Weighted clusters for the SU(3) Heisenberg model on a modulated honeycomb lattice, J = (1, 0.8, 1, 0.4)

SU(3) spins, each with three colours, sit on an infinite honeycomb lattice with a periodic pattern of couplings. Its 2D cell has eight sites (A1 to A4, B1 to B4), and B4(0,−1) is B4 shifted by (0,−1) cells. Each cell's twelve bonds form four classes of equivalent bonds:
class 1, J₁ = 1: A1–A2, A3–A4 (making dimers)
class 2, J₂ = 0.8: A1–B4(0,−1), A2–B1, A3–B3, A4–B2(0,1) (making dimers)
class 3, J₃ = 1: B1–B4, B2–B3 (making dimers)
class 4, J₄ = 0.4: A1–B2, A2–B3(−1,0), A3–B1, A4–B4(1,0) (making dimers)
At these couplings classes 1 and 3 are also equivalent to each other, but only symmetries that keep each class are used.
H = Σ J Pᵢⱼ counts each bond once. Pᵢⱼ swaps two sites' colours. Bound the ground-state energy per site, e.

Bounds are rounded outwards (lower ones down, upper ones up). Unless stated otherwise, gaps and percentages come from the printed numbers.

Let p₁, p₂, p₃, p₄ be the means of ⟨P⟩ over each class. Then e = 0.25 p₁ + 0.4 p₂ + 0.25 p₃ + 0.2 p₄. The contents of Young diagrams with at most three rows show p₁ ≥ −1 on a bond, p₂ ≥ −1 on a bond, p₃ ≥ −1 on a bond and p₁ + p₂ + p₄ ≥ −2 on a three-arm star (A1, A2, B2, B4(0,−1)). Multiplying by 0.05, 0.2, 0.25 and 0.2 and summing gives e ≥ −0.9000.

Any state bounds e from above. These repeat a unit along the given cell vectors, perhaps with commuting or disjoint gates on top, so that interval arithmetic can evaluate them on the infinite lattice.
optimized unit | repeated by | e ≤
eight unentangled spins | (1,0) (0,1) | 10⁻⁶
four 6-site clusters | (1,0) (0,3) | −0.5162
four 6-site clusters joined by five 3-site gates | (1,0) (0,3) | −0.5498

For Anderson's cluster bound, spread one cell's total couplings, 2 for p₁, 3.2 for p₂, 2 for p₃ and 1.6 for p₄, over the matching terms in a cluster, to make an operator W. Averaged over its symmetry copies, ⟨W⟩ = 8e in the ground state, so e ≥ λ/8 for its lowest eigenvalue λ. The weights can be tuned, and other terms added with weights that cancel over equivalent places, since neither changes that average. These are four of 28 clusters tried with tuned weights, each the best trade-off of bound and simplicity in its size range, except II, picked as a weaker contrast:
I, A1 with its three neighbours and three further sites: A1, B4(0,−1), A2, B2, A4(−1,−1), B1(0,−1), B3(−1,0)
II, a class-1 bond with its four neighbours and two further sites: A1, A2, B2, B3(−1,0), B1, B4(0,−1), B3, B2(−1,0)
III, A1 with its three neighbours and five further sites: A1, B4(0,−1), A2, B2, A4(−1,−1), B1(0,−1), B3(−1,0), B1, B2(−1,0)
IV, A1 with its three neighbours and seven further sites: A1, B4(0,−1), A2, B2, A4(−1,−1), B1(0,−1), A4(0,−1), B3(−1,0), B1, B3, B2(−1,0)

The table has certified lower bounds on e, with the number of free weights in brackets. The gap is from a row's best bound to the best trial state's energy, relative to 0.9165, that state's depth below the infinite-temperature energy 11/30.
cluster | sites | bonds by class | equal weights | tuned weights | added pair terms | added three-site terms | gap | seconds
I | 7 | 1+1+1+3 | −0.7416 | −0.7223 (2) | −0.7076 (5) | −0.7070 (8) | 17% | 0.3
II | 8 | 1+2+2+2 | −0.7479 | none free | −0.7452 (1) | none free | 21% | 0.2
III | 9 | 1+3+2+3 | −0.7411 | −0.6843 (5) | −0.6766 (14) | −0.6715 (31) | 13% | 1
IV | 11 | 1+4+3+3 | −0.7689 | −0.6830 (7) | −0.6686 (26) | not run | 13% | 9
On IV, tuned weights close 39% of the gap from −0.7689 and added pair terms 6.6%. The 7 sites of I beat the 8 of II by 0.0382.

Number the sites of III from 1 to 9. Each row's terms share its weight evenly.
for | terms | equal weight | mean in a ground state of that W | tuned weight
p₁ | 1–3 | 2 | −0.868 | 2
p₂ | 1–2 | 16/15 | −0.329 | 2.35
p₂ | 3–8 | 16/15 | −0.843 | 0.65
p₂ | 5–9 | 16/15 | −0.944 | 0.2
p₃ | 2–6 | 1 | −0.873 | 1.65
p₃ | 7–9 | 1 | −0.968 | 0.35
p₄ | 1–4 | 8/15 | −0.181 | 0.61
p₄ | 2–5 | 8/15 | −0.092 | 0.57
p₄ | 3–7 | 8/15 | 0.095 | 0.42
Equal weights let p₂ be −0.944 on 5–9 but −0.329 on the equivalent 1–2. Tuning gives these two terms the weights 0.20 and 2.4, and both means become −0.688 in a mixture of the tuned W's lowest states. For the Young diagrams [4,3,2], [3,3,3], [5,2,2], [4,4,1], [5,3,1], W's lowest levels are −5.4749, −5.4732, −5.2346, −5.1120, −5.1043, and no other sector goes below the least of them. With these rounded weights, interval Cholesky factorization proves W ≥ −5.4749, so e ≥ −0.6844. The table's −0.6843 comes from a separate certificate, with the weights tuned to seven decimals.

That optimum still tells apart operators that the lattice makes equivalent. Added terms equalize the sets (a), (b) and (c) in turn, each the best of up to four tried, using five of the nine further free weights.
set | added terms | mean just before its turn | weight
(a) | P on 3–9 | 0.419 | 0.12
(a) | P on 5–6 | 0.023 | −0.12
(b) | P on 2–4 | 0.404 | 0.172
(b) | P on 2–9 | 0.420 | −0.128
(b) | P on 7–8 | 0.003 | −0.044
(c) | P on 2–7 | 0.422 | −0.256
(c) | P on 4–6 | 0.567 | 0.216
(c) | P on 4–8 | 0.521 | 0.04
The nine earlier weights are now 2, 2.38, 0.781, 0.039, 1.956, 0.044, 0.707, 0.595, 0.298. With this rounding, W ≥ −5.4177, so e ≥ −0.6773, a gain of 0.0071. With unrounded weights, the three steps bring 39%, 24% and 37% of the gain. The table's −0.6766 comes from a separate certificate, with all 14 free weights tuned to seven decimals.

The best lower bound is the table's entry for IV with added pair terms, whose certificate isn't printed. So −0.6686 ≤ e ≤ −0.5498, which is 0.5498 to 0.6686 below the unentangled state's 0. Diagonalizing 8 sites with periods (1,0) (0,1) gives an uncertified −0.4827, which the upper bound rules out for the infinite lattice.
uncertified mean | optimum of cluster IV | best trial state | difference × coefficient in e
p₁ | −0.6616 | −0.7521 | −0.0226
p₂ | −0.7168 | −0.5677 | 0.0596
p₃ | −0.8411 | −0.7533 | 0.0220
p₄ | −0.0308 | 0.2680 | 0.0598
The last column adds up to 0.1188, which is cluster IV's gap.

Retuning cluster III, without added terms, at other values of J₄ gives these bounds, beside its uncertified means:
J₄ | e ≥ | p₁ | p₂ | p₃ | p₄
−0.2 | −0.7477 | −0.68 | −0.76 | −0.87 | 0.56
0 | −0.7009 | −0.66 | −0.77 | −0.90 | 0.33
0.2 | −0.6829 | −0.68 | −0.75 | −0.88 | 0.09
0.6 | −0.7072 | −0.66 | −0.60 | −0.81 | −0.33
0.8 | −0.7502 | −0.62 | −0.48 | −0.75 | −0.54
1.2 | −0.8914 | −0.46 | −0.34 | −0.67 | −0.78
Used as a trial state at another J₄, the original ground state has energy e + (0.5 p₄)(J₄ − 0.4), which can't be below that row's bound. Since e ≤ −0.5498, J₄ = 1.2 gives p₄ ≥ (−0.8914 + 0.5498)/0.4 ≥ −0.854 and J₄ = −0.2 gives p₄ ≤ (−0.7477 + 0.5498)/(−0.3) ≤ 0.660.